Raising a lower bound with T1 and T2 operators, a few at a time: one C–N π bond and one N–H σ bond of protonated hydrogen cyanide with its N–H4 bond stretched to 1.15 Å

Protonated hydrogen cyanide (CH₂N⁺, SMILES C#[NH+]), with its N–H4 bond stretched from 1.02 to 1.15 Å. Bond lengths in Å: C–N 1.13. We keep 4 electrons in 4 localized RHF/def2-SVP orbitals, and freeze the other 10. Filled in the mean field: 1 = σ(N–H4), 2 = π(C–N). Empty: 3 = σ*(N–H4), 4 = π*(C–N).

Let a_p and b_p remove an up and a down electron from orbital p, and E_pq = a_p†a_q + b_p†b_q. Then H = Σ h_pq E_pq + ½ Σ (pq|rs) (E_pq E_rs − δ_qr E_ps) is defined by these rounded integrals, with h_pq = h_qp and (pq|rs) = (qp|rs) = (rs|pq). Any others are set to zero. That can drop small repulsion integrals, apart from their mean field, which we add to h. With that and the rounding, this H is only a model of the active space. Energies are in millihartree.
h11 = −2816, h22 = −2329, h33 = −1780, h44 = −1787, h13 = −296, h24 = 340
(11|11) = 753, (11|22) = 479, (11|33) = 640, (11|44) = 433, (22|22) = 564, (22|33) = 390, (22|44) = 529, (33|33) = 669, (33|44) = 352, (44|44) = 554
(12|12) = 32, (13|13) = 155, (14|14) = 34, (23|23) = 13, (24|24) = 150, (34|34) = 14
(11|13) = 87, (11|24) = −154, (22|13) = 114, (22|24) = −62, (33|13) = −25, (33|24) = −120, (44|13) = 102, (44|24) = 6
(12|14) = −30, (12|23) = 18, (12|34) = −19, (13|24) = −51, (14|23) = −18, (14|34) = 20, (23|34) = −13

E₀ is the lowest energy of this finite-basis H for N↑ = 2 up and N↓ = 2 down electrons. Write u_p = a_p†a_p and d_p = b_p†b_p for the occupations. ⟨H⟩ is linear in the moments, the expectation values of normal-ordered products, which make up the reduced density matrices (RDMs). As H is real, we can take the state to be real, so that a product and its adjoint have the same moment. We also average every state over exchanging up and down, so that ⟨d1⟩ = ⟨u1⟩ and so on. Minimizing ⟨H⟩ over all values of the moments that meet a chosen set of necessary conditions is a semidefinite program, and gives a lower bound (the variational 2-RDM method, or bootstrap).

The N-representability conditions that we impose are:
- Sum rules: ⟨(N↑ − 2)X⟩ = ⟨(N↓ − 2)X⟩ = 0, where X is 1, a_p†a_q or b_p†b_q.
- The square O†O has ⟨O†O⟩ ≥ 0 for every real combination O of the operators in a chosen basis, so that their moment matrix ⟨A†B⟩ is positive semidefinite. It has a block for each way of changing N↑ and N↓, up to exchanging them: a†a (with b†b and 1), a†b, aa, ba, a†a†, a†b†, a and a†. Complete blocks give the P (pair), Q (hole pair) and G (particle–hole) conditions.

For a cubic operator O, the three-body terms cancel in the anticommutator {O†, O} = O†O + OO†, which we take as its square. So ⟨{O†, O}⟩ ≥ 0 is one more condition on the same moments (Erdahl). Cubic operators in the basis get blocks of their own, with entries ⟨{A†, B}⟩. The blocks are a†aa (with b†ba) and b†aa, which if complete give the T2 condition, and aaa and baa, which give T1. As in the T2′ condition, block a†aa can also take linear operators L′ and L″, through ⟨(O + L′)†(O + L′) + (O + L″)(O + L″)†⟩ ≥ 0.

This H is small enough to diagonalize, so we do that first. To make a trial state, we take the main kets of the exact lowest state, and optimize and round their amplitudes. This trial state, which we don't normalize, gives an upper bound. In its kets, pq creates the singlet pair a_p†b_q† + a_q†b_p†, and pp creates a_p†b_p†.
ψ = 500|11 22⟩ − 82|11 44⟩ − 46|22 33⟩ − 11|12 34⟩ + 9|11 24⟩ − 8|22 44⟩ + 8|33 44⟩ − 6|13 22⟩ + 5|13 24⟩ − 3|11 33⟩
Its energy is U ≈ −7165.274, and its correlation energy, counted from its first ket, is 44. The orbitals hold 1.98, 1.94, 0.02 and 0.06 electrons. By the gap we mean U minus the lower bound, and by a gain or loss a rise or fall of the lower bound. We also use E₀ to judge our progress and decide when to stop.

We start with every linear and quadratic operator in the basis. The bound is then −7167.297.

At each step we look for single operators or small groups that would rule out the current minimizer, and shortlist them, mainly by cheap estimates that use ψ. We try each candidate by solving again, and keep the one that raises the bound most per operator. Those that we show or work through are picked afterwards: the winner, and a sample that favours large gains and violations. Choices are made before rounding, and ties or very near ties are broken arbitrarily. Gains, losses and computed bounds follow from the rounded gaps, so a very small gain or loss shows as zero. Moments, matrix entries, weights and other diagnostics are each rounded from unrounded values, so they can disagree in the last digits, or show as zero when small. Numbers are computed in floating point unless they are called proved. Proved bounds are rounded outwards, and the windows between them come from the printed numbers, as do percentages. By the minimizer we mean the optimal moments, taken near their analytic centre if they aren't unique.

The dual solution is a certificate: it writes ⟨H⟩ as the bound plus nonnegative terms, such as weighted squares. A term's slack is its value in ψ, so the slacks add up to the gap and show where the bound, or ψ, falls short. In a tight certificate, an operator's square can therefore have a large weight only if the operator nearly annihilates ψ. A certificate's split into squares isn't unique, so squares that we quote in different places can come from different splits. If a square averages to −v at the minimizer, forcing it up to zero should raise the bound by about kv²/2, where k is its stiffness. A new operator often gains more than that, since it allows other squares too. One extra solve gives the stiffness of every square: 1/k = gᵀ(∇²Φ)⁻¹g, where g is the gradient of that average with respect to the independent moments, and Φ = −μ Σ log det is the interior-point solver's barrier, summed over the blocks and scalar inequalities, at the central path's point with μ = gap/200.

Step 1. The gap is 2.023. We try 22 candidates, and show 8.
Slack in each block or other part of the certificate, leaving out any that rounds to zero: a†a 1.42, a†b 0.20, aa 0.02, ba 0.21, a†a† 0.02, a†b† 0.15.
Terms with most slack, taking at most one from each block: the square of a1†a2 + b1†b2 + 0.79 a4†a3 + 0.79 b4†b3 + … with weight 43 has 0.5; the square of a1†b3 − 0.74 a1†b1 − 0.27 a2†b4 − 0.21 a2†b2 + … with weight 309 has 0.15.
(a) The minimizer has ⟨a1†a4†a3a2⟩ = 0.0095 (0.0081 in ψ; coefficient 128 in ⟨H⟩, counting every term with this moment). For A = b1†b2a1, B = b3†b4a1 and C = a3†a4a1,
⟨{A†, A}⟩ = ⟨u1⟩ − ⟨u1u2⟩ − ⟨u1d1⟩ + ⟨u1d2⟩ = 0.0015
⟨{A†, B}⟩ = ⟨a1†a4†a3a2⟩ = 0.0095, ⟨{B†, B}⟩ = ⟨u3⟩ − ⟨u1d3⟩ + ⟨u1d4⟩ − ⟨u3u4⟩ = 0.034
⟨{A†, C}⟩ = ⟨a1†b4†b3a2⟩ = 0.0066, ⟨{B†, C}⟩ = ⟨a3†b4†b3a4⟩ = 0.001, ⟨{C†, C}⟩ = ⟨u3⟩ − ⟨u1u3⟩ + ⟨u1u4⟩ − ⟨u3u4⟩ = 0.035
So O = A − 0.3B − 0.2C has ⟨{O†, O}⟩ = −0.0023, against 0.00081 in ψ.
Adding a3†a4a1, b1†b2a1 and b3†b4a1 would give the enlarged matrix the lowest eigenvalue −0.0021, whose eigenvector's square has stiffness 340000, which suggests a gain of 0.75. They gain 0.595, though none of them helps alone.
(b) The minimizer has ⟨u1u3⟩ = 0.0000 (0.0005 in ψ). For A = b2†a3a1,
⟨{A†, A}⟩ = ⟨u2⟩ + ⟨u1u3⟩ − ⟨u1d2⟩ − ⟨u2d3⟩ = −0.00016
So O = A has ⟨{O†, O}⟩ = −0.00016, against 0.00028 in ψ.
Adding b2†a3a1 would give eigenvalue −0.00016 and stiffness 1100000, so we expect 0.014. It gains 0.024.
(c) The minimizer has ⟨a1†b4†b3a2⟩ = 0.0066 (0.0054 in ψ; coefficient −76 in ⟨H⟩) and ⟨u1u3⟩ = 0.0000 (0.0005 in ψ). For A = b1†a3a1 and B = b2†a4a1,
⟨{A†, A}⟩ = ⟨u1⟩ + ⟨u1u3⟩ − ⟨u1d1⟩ − ⟨u1d3⟩ = 0.0000
⟨{A†, B}⟩ = −⟨a1†b4†b3a2⟩ = −0.0066, ⟨{B†, B}⟩ = ⟨u2⟩ + ⟨u1u4⟩ − ⟨u1d2⟩ − ⟨u2d4⟩ = 0.034
So O = A + 0.2B has ⟨{O†, O}⟩ = −0.0013, against 0.00013 in ψ.
Adding b1†a3a1 and b2†a4a1 would give eigenvalue −0.0013 and stiffness 1000000, so we expect 0.85. They gain 0.538, and separately they gain 0.000 and 0.000.
Gains from other candidates: b1†a3a1, b2†a4a1 and b2†a3a2 → 0.720; b3†a4a2 → 0.025; b4a3a1, b3a4a1 and b3a3a2 → 0.488; b4a3a1 and b3a3a2 → 0.420; b2a3a2 and b1a4a2 → 0.538.
We keep b1†a3a1 and b2†a4a1.

Step 2. The gap is 1.485. We try 22 candidates, and show 10.
Slack by part: a†a 1.00, a†b 0.04, aa 0.02, ba 0.19, a†a† 0.02, a†b† 0.18, b†aa 0.04.
Terms with most slack: the square of a1†a2 + b1†b2 + 0.98 a4†a3 + 0.98 b4†b3 + … with weight 25 has 0.39; the square of a1†b1† + 0.19 a1†b3† + 0.19 a3†b1† + 0.15 a2†b2† + … with weight 478 has 0.13.
(a) The minimizer has ⟨u1u3⟩ = 0.00021 (0.00050 in ψ). For A = b2†a3a1,
⟨{A†, A}⟩ = ⟨u2⟩ + ⟨u1u3⟩ − ⟨u1d2⟩ − ⟨u2d3⟩ = −0.000068
So O = A has ⟨{O†, O}⟩ = −0.000068, against 0.00028 in ψ.
Adding b2†a3a1 would give eigenvalue −0.000068 and stiffness 600000, so we expect 0.001. It gains 0.002.
(b) The minimizer has ⟨a1†b1†b4a4⟩ = −0.029 (−0.015 in ψ; coefficient 68 in ⟨H⟩) and ⟨u3⟩ = 0.0108 (0.0101 in ψ). For A = b1a3a1 and B = b4a4a3,
⟨{A†, A}⟩ = 1 − 2⟨u1⟩ − ⟨u3⟩ + ⟨u1u3⟩ + ⟨u1d1⟩ + ⟨u1d3⟩ = 0
⟨{A†, B}⟩ = −⟨a1†b1†b4a4⟩ = 0.029, ⟨{B†, B}⟩ = 1 − ⟨u3⟩ − 2⟨u4⟩ + ⟨u3u4⟩ + ⟨u3d4⟩ + ⟨u4d4⟩ = 0.96
So O = A − 0.03B has ⟨{O†, O}⟩ = −0.00088, against 0.00022 in ψ.
Adding b1a3a1 and b4a4a3 would give eigenvalue −0.00089 and stiffness 970000, so we expect 0.38. They gain 0.360, though neither helps alone.
(c) The minimizer has ⟨a1†a4†a3a2⟩ = 0.0100 (0.0081 in ψ; coefficient 128 in ⟨H⟩). For A = b2†a3a2 and B = b2†a4a1,
⟨{A†, A}⟩ = ⟨u2⟩ + ⟨u2u3⟩ − ⟨u2d2⟩ − ⟨u2d3⟩ = 0.0019
⟨{A†, B}⟩ = ⟨a1†a4†a3a2⟩ = 0.0100, ⟨{B†, B}⟩ = ⟨u2⟩ + ⟨u1u4⟩ − ⟨u1d2⟩ − ⟨u2d4⟩ = 0.034
So O = A − 0.3B has ⟨{O†, O}⟩ = −0.0010, against 0.00050 in ψ.
Adding b2†a3a2 would give eigenvalue −0.0012 and stiffness 230000, so we expect 0.17. It gains 0.182.
Gains from other candidates: b1†a4a1, b1†a3a2 and b2†a3a1 → 0.338; b1†a4a2 → 0.163; b4†a4a1 → 0.024; b4†a4a1 and b4†a3a2 → 0.232; b4†a4a3 → 0.015; b3a4a1 and b3a3a2 → 0.206; b2a4a2 → 0.002.
We keep b2†a3a2, which takes two electrons from π(C–N) and σ*(N–H4) and puts one into π(C–N). The new certificate has b2†a3a2 in the square of b2†a3a2 − 0.54 b1†a3a1 − 0.37 b2†a4a1, with weight 226.

Step 3. The gap is 1.303. We try 24 candidates, and show 8.
(a) The minimizer has ⟨a2†b4†b3a3⟩ = 0.0007 (−0.0001 in ψ; coefficient −52 in ⟨H⟩) and ⟨a1†a4†a3a2⟩ = 0.0096 (0.0081 in ψ; coefficient 128 in ⟨H⟩). For A = b2†a3a2, B = b3†a4a2 and C = b2†a4a1,
⟨{A†, A}⟩ = ⟨u2⟩ + ⟨u2u3⟩ − ⟨u2d2⟩ − ⟨u2d3⟩ = 0.0028
⟨{A†, B}⟩ = −⟨a2†b4†b3a3⟩ = −0.00065, ⟨{B†, B}⟩ = ⟨u3⟩ + ⟨u2u4⟩ − ⟨u2d3⟩ − ⟨u3d4⟩ = 0.0002
⟨{A†, C}⟩ = ⟨a1†a4†a3a2⟩ = 0.0096, ⟨{B†, C}⟩ = −⟨a1†b3†b2a2⟩ = 0.0000, ⟨{C†, C}⟩ = ⟨u2⟩ + ⟨u1u4⟩ − ⟨u1d2⟩ − ⟨u2d4⟩ = 0.033
So O = A + 0.9B − 0.3C has ⟨{O†, O}⟩ = −0.0010, against 0.00088 in ψ.
Adding b3†a4a2 would give eigenvalue −0.00053 and stiffness 260000, so we expect 0.037. It gains 0.021.
(b) The minimizer has ⟨a1†b1†b2a2⟩ = 0.0047 (0.0031 in ψ; coefficient 64 in ⟨H⟩) and ⟨u2u4⟩ = 0.00044 (0.00071 in ψ). For A = b1†a4a2 and B = b2†a4a1,
⟨{A†, A}⟩ = ⟨u1⟩ − ⟨u1d2⟩ − ⟨u1d4⟩ + ⟨u2u4⟩ = −0.00005
⟨{A†, B}⟩ = −⟨a1†b1†b2a2⟩ = −0.0047, ⟨{B†, B}⟩ = ⟨u2⟩ + ⟨u1u4⟩ − ⟨u1d2⟩ − ⟨u2d4⟩ = 0.033
So O = A + 0.1B has ⟨{O†, O}⟩ = −0.00066, against 0.000011 in ψ.
Adding b1†a4a2 would give eigenvalue −0.0011 and stiffness 590000, so we expect 0.36. It gains 0.323.
Gains from other candidates: a1†a3a2, b2†b1a3 and b4†b3a3 → 0.219; b2†b3a1 → 0.010; b2†a4a3 → 0.075; b1a3a1 and b2a3a2 → 0.311; b1a4a1 and b2a4a2 → 0.230; b2a4a2 → 0.019.
We keep b1†a4a2, which takes two electrons from π(C–N) and π*(C–N) and puts one into σ(N–H4). Since b1†a4a2 puts an electron into the nearly full σ(N–H4), and its adjoint puts an electron into the nearly full π(C–N), both nearly annihilate ψ, and its square averages to only 0.0003 there. The new certificate has b1†a4a2 in the square of b1†a4a2 + 0.12 b2†a4a1 − 0.08 b1†a3a1 − 0.07 b2†a3a2, with weight 761.

Step 4. The gap is 0.980. We try 22 candidates, and show 9.
Terms with most slack: the square of b2†b4 + a2†a4 + 0.83 d4 − 1.49 + … with weight 146 has 0.23; the square of b1†a3a1 − 0.77 b2†a3a2 + 0.4 b2†a4a1 + 0.09 b1†a4a2 with weight 299 has 0.15; the square of a1†b1† + 0.66 a1†b3† + 0.66 a3†b1† − 0.56 a2†b4† + … with weight 49 has 0.07.
(a) The minimizer has ⟨a1†b3†b2a4⟩ = 0.0010 (0.0002 in ψ; coefficient −72 in ⟨H⟩) and ⟨u4⟩ = 0.0290 (0.0282 in ψ). For A = b2a4a2 and B = b3a2a1,
⟨{A†, A}⟩ = 1 − 2⟨u2⟩ − ⟨u4⟩ + ⟨u2u4⟩ + ⟨u2d2⟩ + ⟨u2d4⟩ = −0.0004
⟨{A†, B}⟩ = −⟨a1†b3†b2a4⟩ = −0.0010, ⟨{B†, B}⟩ = 1 − ⟨u1⟩ − ⟨u2⟩ − ⟨u3⟩ + ⟨u1u2⟩ + ⟨u1d3⟩ + ⟨u2d3⟩ = 0.0006
So O = A + 0.6B has ⟨{O†, O}⟩ = −0.0014, against 0.00015 in ψ.
Adding b3a2a1 and b2a4a2 would give eigenvalue −0.0010 and stiffness 630000, so we expect 0.32. They gain 0.198, and separately they gain 0.000 and 0.041.
(b) The minimizer has ⟨u3d4⟩ = 0.0031 (0.0017 in ψ) and ⟨a1†b3†b2a4⟩ = 0.0010 (0.0002 in ψ; coefficient −72 in ⟨H⟩). For A = b4†a4a3 and B = b1†a4a2,
⟨{A†, A}⟩ = ⟨u4⟩ + ⟨u3u4⟩ − ⟨u3d4⟩ − ⟨u4d4⟩ = 0.0002
⟨{A†, B}⟩ = −⟨a1†b3†b2a4⟩ = −0.00097, ⟨{B†, B}⟩ = ⟨u1⟩ − ⟨u1d2⟩ − ⟨u1d4⟩ + ⟨u2u4⟩ = 0.0005
So O = A + 0.9B has ⟨{O†, O}⟩ = −0.0011, against 0.00035 in ψ.
Adding b4†a4a3 would give eigenvalue −0.00081 and stiffness 500000, so we expect 0.16. It gains 0.153.
(c) The minimizer has ⟨a1†b1†b4a4⟩ = −0.027 (−0.015 in ψ; coefficient 68 in ⟨H⟩) and ⟨a1†a4†a3a2⟩ = 0.0091 (0.0081 in ψ; coefficient 128 in ⟨H⟩). For A = b1†a4a2, B = b2†a3a2, C = b2†a4a1 and D = b4†a2a1,
⟨{A†, A}⟩ = ⟨u1⟩ − ⟨u1d2⟩ − ⟨u1d4⟩ + ⟨u2u4⟩ = 0.0005
⟨{A†, B}⟩ = −⟨a1†b3†b4a2⟩ = −0.00110, ⟨{B†, B}⟩ = ⟨u2⟩ + ⟨u2u3⟩ − ⟨u2d2⟩ − ⟨u2d3⟩ = 0.0025
⟨{A†, C}⟩ = −⟨a1†b1†b2a2⟩ = −0.0040, ⟨{B†, C}⟩ = ⟨a1†a4†a3a2⟩ = 0.0091, ⟨{C†, C}⟩ = ⟨u2⟩ + ⟨u1u4⟩ − ⟨u1d2⟩ − ⟨u2d4⟩ = 0.0329
⟨{A†, D}⟩ = ⟨a1†b1†b4a4⟩ = −0.0266, ⟨{B†, D}⟩ = ⟨a1†b2†b4a3⟩ = 0.0352, ⟨{C†, D}⟩ = −⟨a2†b2†b4a4⟩ = 0.160, ⟨{D†, D}⟩ = ⟨u4⟩ + ⟨u1u2⟩ − ⟨u1d4⟩ − ⟨u2d4⟩ = 0.96
So O = A + B − 0.5C + 0.08D has ⟨{O†, O}⟩ = −0.0014, against 0.00066 in ψ.
Adding b4†a2a1 would give eigenvalue −0.00066 and stiffness 730000, so we expect 0.16. It gains 0.221.
Gains from other candidates: b2†a2a1 → 0.053; b2†a4a3 → 0.101; b2†a4a3, b3†a4a2 and b4†a4a1 → 0.407; b3†a4a2 → 0.129; b3†a4a2 and b4†a4a1 → 0.307; b4†a4a1 → 0.101.
We keep b4†a2a1, which takes two electrons from σ(N–H4) and π(C–N) and puts one into π*(C–N). To see why b2†a4a1 and b4†a2a1 go together, note that b2†a4a1|11 44⟩ = −b4†a2a1|11 22⟩. These kets have amplitudes −82 and 500 in ψ, so they cancel in b2†a4a1 − 0.16 b4†a2a1. Its square averages to 0.0078 in ψ, against 0.034 for b2†a4a1 alone. The new certificate has b4†a2a1 in the square of b1†a3a1 − 0.86 b2†a3a2 − 0.74 b1†a4a2 + 0.57 b2†a4a1 − 0.06 b4†a2a1, with weight 226, and its cross terms with b4†a2a1 supply 19 of the coefficient 68 of ⟨a1†b1†b4a4⟩ in ⟨H⟩.

Step 5. The gap is 0.759. We try 23 candidates, and show 9.
Slack by part: a†a 0.49, a†b 0.04, ba 0.04, a†b† 0.08, b†aa 0.11.
(a) The minimizer has ⟨u3d4⟩ = 0.0026 (0.0017 in ψ) and ⟨u2d3⟩ = 0.00914 (0.00884 in ψ). For A = b3†a4a2,
⟨{A†, A}⟩ = ⟨u3⟩ + ⟨u2u4⟩ − ⟨u2d3⟩ − ⟨u3d4⟩ = −0.00027
So O = A has ⟨{O†, O}⟩ = −0.00027, against 0.00028 in ψ.
Adding b3†a4a2 would give eigenvalue −0.00031 and stiffness 1600000, so we expect 0.077. It gains 0.092.
(b) The minimizer has ⟨u3d4⟩ = 0.0026 (0.0017 in ψ) and ⟨a1†b3†b2a4⟩ = 0.0008 (0.0002 in ψ; coefficient −72 in ⟨H⟩). For A = b3†a4a2 and B = b2†a2a1,
⟨{A†, A}⟩ = ⟨u3⟩ + ⟨u2u4⟩ − ⟨u2d3⟩ − ⟨u3d4⟩ = −0.0003
⟨{A†, B}⟩ = ⟨a1†b3†b2a4⟩ = 0.0008, ⟨{B†, B}⟩ = ⟨u2⟩ + ⟨u1u2⟩ − ⟨u1d2⟩ − ⟨u2d2⟩ = 0.0011
So O = A − 0.5B has ⟨{O†, O}⟩ = −0.00083, against 0.00020 in ψ.
Adding b2†a2a1 and b3†a4a2 would give eigenvalue −0.00087 and stiffness 420000, so we expect 0.16. They gain 0.182, and separately they gain 0.015 and 0.092.
(c) The minimizer has ⟨u3⟩ = 0.0109 (0.0101 in ψ) and ⟨u4⟩ = 0.0287 (0.0282 in ψ). For A = b1a4a3 and B = b3a3a2,
⟨{A†, A}⟩ = 1 − ⟨u1⟩ − ⟨u3⟩ − ⟨u4⟩ + ⟨u1d3⟩ + ⟨u1d4⟩ + ⟨u3u4⟩ = −0.00026
⟨{A†, B}⟩ = −⟨a1†b4†b2a3⟩ = 0.0035, ⟨{B†, B}⟩ = 1 − ⟨u2⟩ − 2⟨u3⟩ + ⟨u2u3⟩ + ⟨u2d3⟩ + ⟨u3d3⟩ = 0.034
So O = A − 0.1B has ⟨{O†, O}⟩ = −0.00062, against 0.00014 in ψ.
Adding b3a3a2 and b1a4a3 would give eigenvalue −0.00062 and stiffness 1100000, so we expect 0.21. They gain 0.119, and separately they gain 0.000 and 0.042.
Gains from other candidates: b2†a2a1 → 0.015; b2†a3a1 → 0.018; b4†a4a3 → 0.079; b3a2a1, b1a4a1 and b2a4a2 → 0.153; b3a4a1 and b1a4a3 → 0.158; b1a4a3 → 0.042.
We keep b3†a4a2, which takes two electrons from π(C–N) and π*(C–N) and puts one into σ*(N–H4). Since b3†a4a2 takes an electron from the nearly empty π*(C–N), and its adjoint takes an electron from the nearly empty σ*(N–H4), both nearly annihilate ψ, and its square averages to only 0.0003 there. The new certificate has b3†a4a2 in the square of b1†a4a2 − 0.94 b3†a4a2 − 0.75 b1†a3a1 − 0.07 b2†a3a2 + …, with weight 322, and its cross terms with b3†a4a2 supply −607 of the coefficient −1184 of ⟨a1†a3⟩ in ⟨H⟩.

Step 6. The gap is 0.667. We try 22 candidates, and show 10.
(a) The minimizer has ⟨u3⟩ = 0.0106 (0.0101 in ψ). For A = b3a3a1 and B = b3a4a2,
⟨{A†, A}⟩ = 1 − ⟨u1⟩ − 2⟨u3⟩ + ⟨u1u3⟩ + ⟨u1d3⟩ + ⟨u3d3⟩ = 0
⟨{A†, B}⟩ = ⟨a1†a3†a4a2⟩ = 0.00069, ⟨{B†, B}⟩ = 1 − ⟨u2⟩ − ⟨u3⟩ − ⟨u4⟩ + ⟨u2u4⟩ + ⟨u2d3⟩ + ⟨u3d4⟩ = 0.0015
So O = A − 0.4B has ⟨{O†, O}⟩ = −0.00031, against 0.000057 in ψ.
Adding b3a3a1 and b3a4a2 would give eigenvalue −0.00026 and stiffness 4800000, so we expect 0.16. They gain 0.089, though neither helps alone.
(b) The minimizer has ⟨u3d4⟩ = 0.0024 (0.0017 in ψ) and ⟨a1†b3†b2a4⟩ = 0.0007 (0.0002 in ψ; coefficient −72 in ⟨H⟩). For A = b3†a4a2 and B = b2†a2a1,
⟨{A†, A}⟩ = ⟨u3⟩ + ⟨u2u4⟩ − ⟨u2d3⟩ − ⟨u3d4⟩ = 0
⟨{A†, B}⟩ = ⟨a1†b3†b2a4⟩ = 0.00066, ⟨{B†, B}⟩ = ⟨u2⟩ + ⟨u1u2⟩ − ⟨u1d2⟩ − ⟨u2d2⟩ = 0.0007
So O = A − 0.6B has ⟨{O†, O}⟩ = −0.00054, against 0.00021 in ψ.
Adding b2†a2a1 would give eigenvalue −0.00065 and stiffness 390000, so we expect 0.082. It gains 0.090.
(c) The minimizer has ⟨a1†b3†b2a4⟩ = 0.0007 (0.0002 in ψ; coefficient −72 in ⟨H⟩). For A = b1†a2a1, B = b4†a3a1 and C = b3†a2a1,
⟨{A†, A}⟩ = ⟨u1⟩ + ⟨u1u2⟩ − ⟨u1d1⟩ − ⟨u1d2⟩ = −0.0001
⟨{A†, B}⟩ = −⟨a1†b3†b2a4⟩ = −0.00066, ⟨{B†, B}⟩ = ⟨u4⟩ + ⟨u1u3⟩ − ⟨u1d4⟩ − ⟨u3d4⟩ = 0.0005
⟨{A†, C}⟩ = ⟨a1†a3⟩ − ⟨d1a1†a3⟩ − ⟨d2a1†a3⟩ = 0.010, ⟨{B†, C}⟩ = −⟨a2†b4†b3a3⟩ = 0, ⟨{C†, C}⟩ = ⟨u3⟩ + ⟨u1u2⟩ − ⟨u1d3⟩ − ⟨u2d3⟩ = 0.96
So O = A + 0.6B − 0.01C has ⟨{O†, O}⟩ = −0.00082, against 0.000046 in ψ.
Adding b1†a2a1, b3†a2a1 and b4†a3a1 would give eigenvalue −0.00062 and stiffness 540000, so we expect 0.10. They gain 0.089, and separately they gain 0.015, 0.000 and 0.000.
Gains from other candidates: b1†a2a1 → 0.015; b1†a2a1 and b4†a3a1 → 0.067; b1†a3a2 and b2†a3a1 → 0.070; b2†a4a3 → 0.075; b2†a4a3, b3†a3a1 and b4†a4a3 → 0.265; b4†a4a1 → 0.150; b4†a3a2 → 0.144.
We keep b4†a4a1, which takes two electrons from σ(N–H4) and π*(C–N) and puts one into π*(C–N). The new certificate has b4†a4a1 in the square of b3†a4a2 + 0.38 b4†a4a1 − 0.36 b1†a3a1 − 0.08 b2†a4a1 − 0.005 b4†a2a1 + …, with weight 329, and its cross terms with b4†a4a1 supply 21 of the coefficient 24 of ⟨d4a2†a4⟩ in ⟨H⟩.

Step 7. The gap is 0.517. We try 22 candidates, and show 8.
Terms with most slack: the square of a2†a4 + b2†b4 − 0.51 a1†a3 − 0.59 + … with weight 214 has 0.19; the square of b1†a4a2 − 0.23 b2†a3a2 − 0.2 b3†a4a2 + 0.12 b2†a4a1 + … with weight 803 has 0.039.
(a) The minimizer has ⟨u3⟩ = 0.0105 (0.0101 in ψ) and ⟨a2†b3†b2a3⟩ = −0.00066 (−0.00042 in ψ; coefficient 26 in ⟨H⟩). For A = b3a2a1, B = b2a3a1 and C = b1a2a1,
⟨{A†, A}⟩ = 1 − ⟨u1⟩ − ⟨u2⟩ − ⟨u3⟩ + ⟨u1u2⟩ + ⟨u1d3⟩ + ⟨u2d3⟩ = 0.00008
⟨{A†, B}⟩ = ⟨a2†b3†b2a3⟩ = −0.00066, ⟨{B†, B}⟩ = 1 − ⟨u1⟩ − ⟨u2⟩ − ⟨u3⟩ + ⟨u1u3⟩ + ⟨u1d2⟩ + ⟨u2d3⟩ = 0.0010
⟨{A†, C}⟩ = −⟨a1†a3⟩ + ⟨d1a1†a3⟩ + ⟨d2a1†a3⟩ = −0.011, ⟨{B†, C}⟩ = ⟨a1†b2†b3a2⟩ = 0.000, ⟨{C†, C}⟩ = 1 − 2⟨u1⟩ − ⟨u2⟩ + ⟨u1u2⟩ + ⟨u1d1⟩ + ⟨u1d2⟩ = 0.96
So O = A + 0.5B + 0.01C has ⟨{O†, O}⟩ = −0.00045, against 0.000005 in ψ.
Adding b1a2a1, b3a2a1 and b2a3a1 would give eigenvalue −0.00036 and stiffness 290000, so we expect 0.019. They gain 0.031, though none of them helps alone.
(b) The minimizer has ⟨a1†b1†b4a2⟩ = 0.00056 (0.00028 in ψ; coefficient −120 in ⟨H⟩) and ⟨a1†a4†a3a2⟩ = 0.0090 (0.0081 in ψ; coefficient 128 in ⟨H⟩). For A = b1†a4a2, B = b4†a4a1, C = b1†a3a1 and D = b4†a3a2,
⟨{A†, A}⟩ = ⟨u1⟩ − ⟨u1d2⟩ − ⟨u1d4⟩ + ⟨u2u4⟩ = 0.00044
⟨{A†, B}⟩ = −⟨a1†b1†b4a2⟩ = −0.00056, ⟨{B†, B}⟩ = ⟨u4⟩ + ⟨u1u4⟩ − ⟨u1d4⟩ − ⟨u4d4⟩ = 0.00278
⟨{A†, C}⟩ = ⟨a1†a3†a4a2⟩ = 0.00054, ⟨{B†, C}⟩ = −⟨a1†b4†b3a4⟩ = −0.00019, ⟨{C†, C}⟩ = ⟨u1⟩ + ⟨u1u3⟩ − ⟨u1d1⟩ − ⟨u1d3⟩ = 0.0010
⟨{A†, D}⟩ = −⟨a1†b3†b4a4⟩ = 0.00013, ⟨{B†, D}⟩ = ⟨a1†a4†a3a2⟩ = 0.0090, ⟨{C†, D}⟩ = −⟨a1†b2†b1a4⟩ = −0.0004, ⟨{D†, D}⟩ = ⟨u4⟩ + ⟨u2u3⟩ − ⟨u2d4⟩ − ⟨u3d4⟩ = 0.0340
So O = A + 0.8B − 0.4C − 0.2D has ⟨{O†, O}⟩ = −0.00046, against 0.00013 in ψ.
Adding b4†a3a2 would give eigenvalue −0.00033 and stiffness 1000000, so we expect 0.054. It gains 0.073.
Gains from other candidates: b1†a2a1, b2†a4a2 and b4†a4a2 → 0.050; b1†a2a1 and b3†a3a2 → 0.032; b2†a2a1 → 0.065; b2†a4a3 → 0.051; b3†a3a1 → 0.028; b1a2a1, b3a2a1 and b4a4a2 → 0.030.
We keep b4†a3a2, which takes two electrons from π(C–N) and σ*(N–H4) and puts one into π*(C–N). The new certificate has b4†a3a2 in the square of b1†a4a2 − 0.53 b2†a3a2 + 0.53 b4†a4a1 − 0.15 b4†a3a2 + …, with weight 268, and its cross terms with b4†a3a2 supply −43 of the coefficient −248 of ⟨d2a2†a4⟩ in ⟨H⟩.

Step 8. The gap is 0.444. We try 22 candidates.
As a check, we then solve for each operator not yet in block b†aa, with these gains: b1†a2a1 → 0.000; b1†a4a1 → 0.000; b1†a3a2 → 0.000; b1†a4a3 → 0.000; b2†a2a1 → 0.060; b2†a3a1 → 0.000; b2†a4a2 → 0.000; b2†a4a3 → 0.040; b3†a2a1 → 0.000; b3†a3a1 → 0.028; b3†a4a1 → 0.000; b3†a3a2 → 0.000; b3†a4a3 → 0.000; b4†a3a1 → 0.000; b4†a4a2 → 0.000; b4†a4a3 → 0.062.
The best of these is also the best of our candidates. We keep b4†a4a3, which takes two electrons from σ*(N–H4) and π*(C–N) and puts one into π*(C–N). The new certificate has b4†a4a3 in the square of b4†a4a3 − 0.37 b4†a4a1 + 0.31 b3†a4a2 + 0.2 b1†a3a1 + …, with weight 200, and its cross terms with b4†a4a3 supply 146 of the coefficient 408 of ⟨d4a1†a3⟩ in ⟨H⟩.

Step 9. The gap is 0.382. We try 22 candidates, and show 8.
(a) The minimizer has ⟨u3d4⟩ = 0.0021 (0.0017 in ψ) and ⟨u3a2†a4⟩ = −0.0009 (−0.0001 in ψ; coefficient −428 in ⟨H⟩). For A = b3†a4a2, B = b4†a4a3, C = b4†a3a2 and D = b2†a4a3,
⟨{A†, A}⟩ = ⟨u3⟩ + ⟨u2u4⟩ − ⟨u2d3⟩ − ⟨u3d4⟩ = 0.00028
⟨{A†, B}⟩ = −⟨a2†b4†b3a3⟩ = 0.00013, ⟨{B†, B}⟩ = ⟨u4⟩ + ⟨u3u4⟩ − ⟨u3d4⟩ − ⟨u4d4⟩ = 0.00049
⟨{A†, C}⟩ = −⟨a3†b3†b4a4⟩ = −0.00279, ⟨{B†, C}⟩ = −⟨u3a2†a4⟩ + ⟨d4a2†a4⟩ = −0.00219, ⟨{C†, C}⟩ = ⟨u4⟩ + ⟨u2u3⟩ − ⟨u2d4⟩ − ⟨u3d4⟩ = 0.0342
⟨{A†, D}⟩ = −⟨a2†b2†b3a3⟩ = 0.0066, ⟨{B†, D}⟩ = ⟨a2†a4⟩ − ⟨d3a2†a4⟩ − ⟨d4a2†a4⟩ = 0.0178, ⟨{C†, D}⟩ = ⟨a2†b2†b4a4⟩ = −0.1591, ⟨{D†, D}⟩ = ⟨u2⟩ − ⟨u2d3⟩ − ⟨u2d4⟩ + ⟨u3u4⟩ = 0.961
So O = A − 0.6B + 0.3C + 0.05D has ⟨{O†, O}⟩ = −0.00029, against 0.00017 in ψ.
Adding b2†a4a3 would give eigenvalue −0.00032 and stiffness 760000, so we expect 0.039. It gains 0.062.
(b) The minimizer has ⟨u3⟩ = 0.01033 (0.01010 in ψ). For A = b3a2a1 and B = b1a3a2,
⟨{A†, A}⟩ = 1 − ⟨u1⟩ − ⟨u2⟩ − ⟨u3⟩ + ⟨u1u2⟩ + ⟨u1d3⟩ + ⟨u2d3⟩ = 0.00004
⟨{A†, B}⟩ = −⟨a1†b3†b1a3⟩ = −0.00082, ⟨{B†, B}⟩ = 1 − ⟨u1⟩ − ⟨u2⟩ − ⟨u3⟩ + ⟨u1d2⟩ + ⟨u1d3⟩ + ⟨u2u3⟩ = 0.0022
So O = A + 0.3B has ⟨{O†, O}⟩ = −0.00025, against 0.000068 in ψ.
Adding b3a2a1 and b1a3a2 would give eigenvalue −0.00024 and stiffness 1200000, so we expect 0.035. They gain 0.035, though neither helps alone.
(c) The minimizer has ⟨u3d4⟩ = 0.0021 (0.0017 in ψ) and ⟨a1†b1†b4a4⟩ = −0.019 (−0.015 in ψ; coefficient 68 in ⟨H⟩). For A = b4†a3a1 and B = b1†a4a3,
⟨{A†, A}⟩ = ⟨u4⟩ + ⟨u1u3⟩ − ⟨u1d4⟩ − ⟨u3d4⟩ = 0.00020
⟨{A†, B}⟩ = ⟨a1†b1†b4a4⟩ = −0.0190, ⟨{B†, B}⟩ = ⟨u1⟩ − ⟨u1d3⟩ − ⟨u1d4⟩ + ⟨u3u4⟩ = 0.96
So O = A + 0.02B has ⟨{O†, O}⟩ = −0.00018, against 0.000047 in ψ.
Adding b1†a4a3 and b4†a3a1 would give eigenvalue −0.00017 and stiffness 1500000, so we expect 0.022. They gain 0.022, though neither helps alone.
Gains from other candidates: b2†a2a1 → 0.076; b1a2a1, b3a2a1 and b2a3a1 → 0.033; b1a2a1 and b4a4a2 → 0.022; b3a2a1 and b2a3a1 → 0.011; b3a2a1 and b1a4a1 → 0.023.
We keep b2†a2a1, which takes two electrons from σ(N–H4) and π(C–N) and puts one into π(C–N).

Step 10. The gap is 0.306. We try 20 candidates, and show 7.
Slack by part: a†a 0.143, a†b 0.021, ba 0.049, a†b† 0.049, b†aa 0.044.
Terms with most slack: the square of a1†a3 + b1†b3 − 0.23 a2†a4 + 0.23 + … with weight 414 has 0.11; the square of b4a4 + 0.19 b4a2 + 0.19 b2a4 + 0.16 b2a2 + … with weight 373 has 0.044; the square of a1†b2† + a2†b1† − 0.1 a1†b4† − 0.1 a4†b1† + … with weight 83 has 0.040.
add | lowest eigenvector of the enlarged matrix | eigenvalue −v | eigenvector's square in ψ | k | kv²/2 | gain
a4†a3a1, b2†b3a1, b4†b3a1 | 0.7 b2†b3a1 − 0.6 a4†a3a1 + 0.5 b4†b3a1 | −0.000025 | 0.00050 | 380000 | <0.001 | 0.000
b1†a4a1, b3†a4a3 | 0.9 b3†a4a3 + 0.3 b1†a4a1 | −0.000013 | 0.000054 | 1200000 | <0.001 | 0.000
b2†a4a3 | 0.7 b3†a4a2 − 0.4 b1†a4a2 − 0.4 b1†a3a1 + 0.03 b2†a4a3 + … | −0.000086 | 0.000012 | 4300000 | 0.016 | 0.027
b3†a3a1 | 0.6 b3†a3a1 + 0.5 b1†a3a1 − 0.4 b2†a3a2 − 0.3 b3†a4a2 + … | −0.00012 | 0.000025 | 3200000 | 0.023 | 0.041
b3†a4a1, b3†a4a3, b4†a4a2 | 0.8 b4†a4a2 + 0.6 b3†a4a3 + 0.1 b3†a4a1 | −0.00017 | 0.00027 | 490000 | 0.007 | 0.006
b3a2a1, b4a3a1, b3a3a2 | 0.8 b4a3a1 − 0.6 b3a2a1 − 0.1 b3a3a2 | −0.00017 | 0.00027 | 490000 | 0.007 | 0.006
b2a4a2, b4a4a2 | 0.7 b2a4a2 + 0.7 b4a4a2 | −0.00012 | 0.00028 | 1300000 | 0.009 | 0.007
We keep b3†a3a1, which takes two electrons from σ(N–H4) and σ*(N–H4) and puts one into σ*(N–H4).

Step 11. The gap is 0.265. We try 14 candidates, and show 7.
(a) The minimizer has ⟨u4⟩ = 0.02851 (0.02821 in ψ). For A = b2a4a2 and B = b1a4a1,
⟨{A†, A}⟩ = 1 − 2⟨u2⟩ − ⟨u4⟩ + ⟨u2u4⟩ + ⟨u2d2⟩ + ⟨u2d4⟩ = 0.000282
⟨{A†, B}⟩ = ⟨a1†b1†b2a2⟩ = 0.00336, ⟨{B†, B}⟩ = 1 − 2⟨u1⟩ − ⟨u4⟩ + ⟨u1u4⟩ + ⟨u1d1⟩ + ⟨u1d4⟩ = 0.0348
So O = A − 0.1B has ⟨{O†, O}⟩ = −0.000042, against 0.000013 in ψ.
Adding b1a4a1 and b2a4a2 would give eigenvalue −0.000042 and stiffness 2600000, so we expect 0.002. They gain 0.005, though neither helps alone.
(b) The minimizer has ⟨u4⟩ = 0.02851 (0.02821 in ψ). For A = b4a4a2, B = b3a2a1 and C = b1a2a1,
⟨{A†, A}⟩ = 1 − ⟨u2⟩ − 2⟨u4⟩ + ⟨u2u4⟩ + ⟨u2d4⟩ + ⟨u4d4⟩ = 0.00035
⟨{A†, B}⟩ = −⟨a1†b3†b4a4⟩ = 0, ⟨{B†, B}⟩ = 1 − ⟨u1⟩ − ⟨u2⟩ − ⟨u3⟩ + ⟨u1u2⟩ + ⟨u1d3⟩ + ⟨u2d3⟩ = 0.00028
⟨{A†, C}⟩ = −⟨a1†b1†b4a4⟩ = 0.0177, ⟨{B†, C}⟩ = −⟨a1†a3⟩ + ⟨d1a1†a3⟩ + ⟨d2a1†a3⟩ = −0.0107, ⟨{C†, C}⟩ = 1 − 2⟨u1⟩ − ⟨u2⟩ + ⟨u1u2⟩ + ⟨u1d1⟩ + ⟨u1d2⟩ = 0.96
So O = A − 0.7B − 0.03C has ⟨{O†, O}⟩ = −0.00016, against 0.00016 in ψ.
Adding b1a2a1, b3a2a1 and b4a4a2 would give eigenvalue −0.00011 and stiffness 1000000, so we expect 0.006. They gain 0.008, though none of them helps alone.
(c) The minimizer has ⟨u2d3⟩ = 0.00916 (0.00884 in ψ). For A = b3†a4a2, B = b4†a3a2 and C = b2†a4a3,
⟨{A†, A}⟩ = ⟨u3⟩ + ⟨u2u4⟩ − ⟨u2d3⟩ − ⟨u3d4⟩ = 0.000275
⟨{A†, B}⟩ = −⟨a3†b3†b4a4⟩ = −0.00257, ⟨{B†, B}⟩ = ⟨u4⟩ + ⟨u2u3⟩ − ⟨u2d4⟩ − ⟨u3d4⟩ = 0.0344
⟨{A†, C}⟩ = −⟨a2†b2†b3a3⟩ = 0.0061, ⟨{B†, C}⟩ = ⟨a2†b2†b4a4⟩ = −0.1587, ⟨{C†, C}⟩ = ⟨u2⟩ − ⟨u2d3⟩ − ⟨u2d4⟩ + ⟨u3u4⟩ = 0.96
So O = A + 0.2B + 0.025C has ⟨{O†, O}⟩ = −0.000059, against 0.000013 in ψ.
Adding b2†a4a3 would give eigenvalue −0.000089 and stiffness 2700000, so we expect 0.011. It gains 0.023.
Gains from other candidates: b1a2a1, b3a4a1 and b3a3a2 → 0.005; b4a3a1 and b1a4a3 → 0.000; b3a4a1 and b1a4a3 → 0.010; b3a3a2 and b1a4a3 → 0.001.
We keep b2†a4a3, which takes two electrons from σ*(N–H4) and π*(C–N) and puts one into π(C–N).

Step 12. The gap is 0.242. We try 9 candidates, and show 6.
Gains from some candidates: b1†a4a3, b2†a4a2, b3†a4a1, b3†a4a3 and b4†a4a2 → 0.033; b2†a4a2, b3†a4a1 and b4†a4a2 → 0.001; b2†a4a2, b3†a3a2 and b4†a4a2 → 0.003; b1a2a1, b3a2a1, b2a3a1, b4a3a1 and b3a3a2 → 0.033; b2a3a1, b4a3a1 and b3a3a2 → 0.001; b1a4a1 and b2a4a2 → 0.005.
A larger group can help where its members can't. So when progress is slow, we may also add many of a block's operators at once, and repeatedly drop those that the certificate needs least. Of the groups along the way that are small enough for one step (never over 14) and keep over 15% of the gain that the pruning starts with, we take the one that gains most per operator. Blocks that are hardly violated or lack fewer than four operators are left out. A dash means that the operators added gain too little to be worth pruning, or that pruning left no such group. In block a†aa the pruning starts from only 64 of the missing operators.
block | lowest eigenvalue if complete | missing operators | gain from all | group left by pruning | its gain | per operator
a†aa | −0.00071 | 96 | 0.204 | a1†a3a2, a2†a3a1, a4†a3a1, b1†b2a3, b2†b3a1, b2†b4a2, b2†b1a3, b3†b2a3, b4†b3a1, b4†b1a3 | 0.027 | 0.0027
b†aa | −0.00050 | 12 | 0.099 | b1†a2a1, b1†a4a1, b1†a3a2, b1†a4a3, b2†a4a2, b3†a2a1, b3†a4a1, b4†a4a2 | 0.089 | 0.011
baa | −0.00050 | 24 | 0.099 | b1a2a1, b2a3a1, b4a3a1, b1a4a1, b1a3a2, b3a3a2, b1a4a3, b3a4a3 | 0.089 | 0.011
We keep b1†a2a1, b1†a4a1, b1†a3a2, b1†a4a3, b2†a4a2, b3†a2a1, b3†a4a1 and b4†a4a2.

Step 13. The gap is 0.153. We try 7 candidates, and show 5.
Slack by part: a†a 0.069, a†b 0.004, ba 0.016, a†b† 0.038, b†aa 0.026.
Terms with most slack: the square of a1†a3 + b1†b3 − 0.52 a2†a4 − 0.52 b2†b4 + … with weight 189 has 0.067; the square of a1†b2† + a2†b1† − 0.06 a1†b4† − 0.06 a4†b1† + … with weight 56 has 0.022.
add | eigenvector | −v | in ψ | k | kv²/2 | gain
b2†a3a1 | 0.8 b1†a2a1 + 0.6 b2†a3a1 − 0.2 b1†a4a1 − 0.2 b4†a4a2 + … | −0.0000064 | 0.0000009 | 3800000 | <0.001 | 0.001
b3†a3a2 | 0.7 b2†a4a2 + 0.7 b3†a3a2 − 0.3 b4†a4a2 − 0.2 b3†a4a1 + … | −0.000034 | 0.0000024 | 1400000 | 0.001 | 0.002
b3†a4a3 | 0.8 b3†a4a3 + 0.6 b4†a4a2 + 0.08 b3†a4a1 + 0.06 b1†a3a2 + … | −0.000030 | 0.0000006 | 1500000 | 0.001 | 0.002
b3†a4a3, b4†a3a1 | 0.7 b4†a3a1 + 0.6 b3†a4a3 − 0.4 b1†a4a1 + 0.3 b4†a4a2 + … | −0.000072 | 0.0000017 | 1500000 | 0.004 | 0.007
b4†a3a1 | 0.7 b4†a3a1 − 0.7 b1†a4a1 + 0.1 b1†a3a2 − 0.09 b1†a2a1 + … | −0.000046 | 0.0000018 | 3800000 | 0.004 | 0.006
We keep b4†a3a1, which takes two electrons from σ(N–H4) and σ*(N–H4) and puts one into π*(C–N).

With 21 operators added, the bound is −7165.421 and the gap is 0.147. We stop here, after trying two more steps and undoing them, because they gain little per operator. The first one's best candidate, b3†a3a2, would gain only 0.002. Adding many operators at once and pruning them gives no better small group.

To judge what completing one block would gain, we can add up kv²/2 over the negative eigenvectors that it would have at the last minimizer:
block | lowest eigenvalue | Σ kv²/2 | gain
a†aa | −0.00057 | 0.068 | 0.109
b†aa | −0.000031 | 0.001 | 0.004
aaa | 0 | 0 | 0.000
baa | −0.000031 | 0.001 | 0.004
Completing every cubic block would leave a gap of 0.038.

To see which of the first 12 choices still matter, we take each out of the final basis in turn:
operators | gain when added | loss if removed now
b1†a3a1, b2†a4a1 | 0.538 | 0.009
b2†a3a2 | 0.182 | 0.002
b1†a4a2 | 0.323 | 0.004
b4†a2a1 | 0.221 | 0.011
b3†a4a2 | 0.092 | 0.011
b4†a4a1 | 0.150 | 0.002
b4†a3a2 | 0.073 | 0.000
b4†a4a3 | 0.062 | 0.003
b2†a2a1 | 0.076 | 0.011
b3†a3a1 | 0.041 | 0.008
b2†a4a3 | 0.023 | 0.005
b1†a2a1, b1†a4a1, b1†a3a2, b1†a4a3, b2†a4a2, b3†a2a1, b3†a4a1, b4†a4a2 | 0.089 | 0.095

The sum-of-squares certificate for the conditions that we chose, rounded to rational numbers and verified in exact arithmetic, proves E₀ ≥ −7165.422. These are some of its main squares:
weight | operator | slack
962 | a1†b1† + 0.09 a3†b3† + 0.08 a1†b3† + 0.08 a3†b1† + … | 0.011
602 | a2†b2† + 0.16 a4†b4† − 0.1 a2†b4† − 0.1 a4†b2† + … | 0.008
811 | b1†a4a1 − 0.21 b1†a3a2 + 0.08 b4†a4a2 − 0.07 b4†a3a1 + … | 0.005
487 | b3†a4a2 − 0.75 b2†a2a1 − 0.37 b1†a4a2 − 0.18 b3†a3a1 + … | 0.008
320 | b2†a4a2 − 0.89 b4†a4a2 − 0.27 b4†a3a1 + 0.15 b1†a2a1 + … | 0.001
216 | b4†a4a3 + 0.65 b1†a3a1 − 0.59 b1†a4a2 + 0.52 b2†a2a1 + … | 0.010
Note that a2†b2†|11 44⟩ = a4†b4†|11 22⟩. These kets have amplitudes −82 and 500 in ψ, so they cancel in a2†b2† + 0.16 a4†b4†. Its square averages to 0.00006 in ψ, against 0.026 for a2†b2† alone.

With the trial state, we have proved −7165.422 ≤ E₀ ≤ −7165.274, a window of 0.148, or 0.34% of ψ's correlation energy. Our earlier diagonalization gave E₀ ≈ −7165.300, so the lower bound is off by 0.122 and the upper by 0.026.